A Landau-level droplet of seven spin-polarized fermions at L = 46 with Gaussian repulsion: bounds from smaller clusters

Seven spin-polarized fermions in the plane are restricted to one Landau level, with orbitals of angular momentum 0, 1, 2, … and total angular momentum L = 46, which leaves 860 states. A pair of relative angular momentum m (odd) has the energy V_m = (9/10)^m, as for a Gaussian potential in the lowest level. Bound the least interaction energy E.

Bounds are rounded outwards (lower ones down, upper ones up), the certificate's constant down, and the first term of each S(x) up. Gaps come from the printed numbers.

The energy is Σ V_m n_m, where n_m ≥ 0 is the mean number of pairs with that m, so conditions on the n_m bound it from below. The m of the 21 pairs sum to 7/2 times the part of L that isn't in the centre of mass, so Σ m n_m ≤ 7·46/2 = 161, a mean m ≤ 23/3. The optimum, on the convex hull of V_m, is n₇ = 14 and n₉ = 7, with V₇ ≈ 0.4783 and V₉ ≈ 0.3874, so E ≥ 14·0.4783 + 7·0.3874 → 9.40.

The guiding-centre structure factor at wave number √x is a mean square. Averaged over directions, that says S(x) = 3.5 exp(x/2) + Σ n_m L_m(x) ≥ 0, with Laguerre's L_m. With the first term rounded up, that optimum has S(0.5) ≈ 4.5 + 14·(−0.518) + 7·(−0.453) ≈ −5.9. Imposing it at 19 points up to x = 5 gives 10.33, at n₁ ≈ 4.33, n₅ ≈ 4.08, n₉ ≈ 1.09 and n₁₁ ≈ 11.49 (rounded afterwards). The rounded certificate is V_m ≥ 0.8427 − 0.041 m + 0.17 L_m(0.4) + 0.0038 L_m(2.5) for m = 1, 3, …, 45, so E ≥ 21·0.8427 − 0.041·161 − 0.17·4.28 − 0.0038·12.22 ≥ 10.32. The unrounded certificate, which isn't printed, proves the stronger 10.33.

Clusters give another bound. Let e_k(M) be the least energy of k particles with angular momentum M. Any k of the seven have the same energy per pair as the whole, and a mean internal M ≤ 46(k − 1)/6, so the lower convex hull of e_k over all M ≤ 46 bounds that energy. Only M near the mean are listed, but the hull also takes in the others, bounded by diagonalization or by the hull for k − 1.
k = 3, mean M ≤ 46/3: for M = 11 to 20, e₃ ≥ 1.7532, 1.6209, 1.6209, 1.5152, 1.3897, 1.3897, 1.3093, 1.1914, 1.1914, 1.1313. The hull rests on M = 15 and 18, so E ≥ (21/3)·[(8/9)·1.3897 + (1/9)·1.1914] ≥ 9.57.
k = 4, mean M ≤ 23: for M = 18 to 28, e₄ ≥ 3.3299, 3.2917, 3.1792, 3.068, 2.9384, 2.9278, 2.8208, 2.7197, 2.5977, 2.5977, 2.5064. The hull rests on M = 22 and 26, so E ≥ (21/6)·[(3/4)·2.9384 + (1/4)·2.5977] ≥ 9.98.
k = 5, mean M ≤ 92/3: for M = 26 to 35, e₅ ≥ 5.4584, 5.331, 5.1973, 5.0925, 4.9473, 4.9018, 4.7928, 4.6737, 4.5822, 4.448. The hull rests on M = 30 and 35, so E ≥ (21/10)·[(13/15)·4.9473 + (2/15)·4.448] ≥ 10.24.
k = 6, mean M ≤ 115/3: for M = 34 to 43, e₆ ≥ 8.0856, 7.9268, 7.7708, 7.6355, 7.5269, 7.3605, 7.3135, 7.1816, 7.0487, 6.9297. The hull rests on M = 33 and 39, so E ≥ (21/15)·[(1/9)·8.1306 + (8/9)·7.3605] ≥ 10.42.

From above, the best single configuration, in the orbitals 1, 5, 6, 7, 8, 9, 10, has n₁, n₃, …, n₁₅ ≈ 3.49, 3.16, 2.75, 2.83, 1.91, 1.94, 2.00, 1.65 and, from all its unrounded n_m, E ≤ 10.83. Diagonalization gives 3.10, 2.71, 2.90, 3.06, 2.70, 2.28, 1.76, 1.16 and E ≤ 10.59.
bound | largest matrix | E ≥ | gap/10.59 | time
pairs | 1 | 9.40 | 11% | –
pairs and S(x) | 1 | 10.33 | 2.5% | 10 ms
k = 3 | 33 | 9.57 | 9.6% | 10 ms
k = 4 | 321 | 9.98 | 5.8% | 0.1 s
k = 5 | 1226 | 10.24 | 3.3% | 1 s
k = 6 | 1360 | 10.42 | 1.6% | 2 s

For L = 43 to 48, the best of these methods, rerun at each L (reaching k = 6, 6, 6, 6, 6 and 5, with clusters capped at 1,600 states), put E in [10.87, 11.07], [10.72, 10.93], [10.57, 10.75], [10.42, 10.59], [10.27, 10.45], [10.05, 10.33].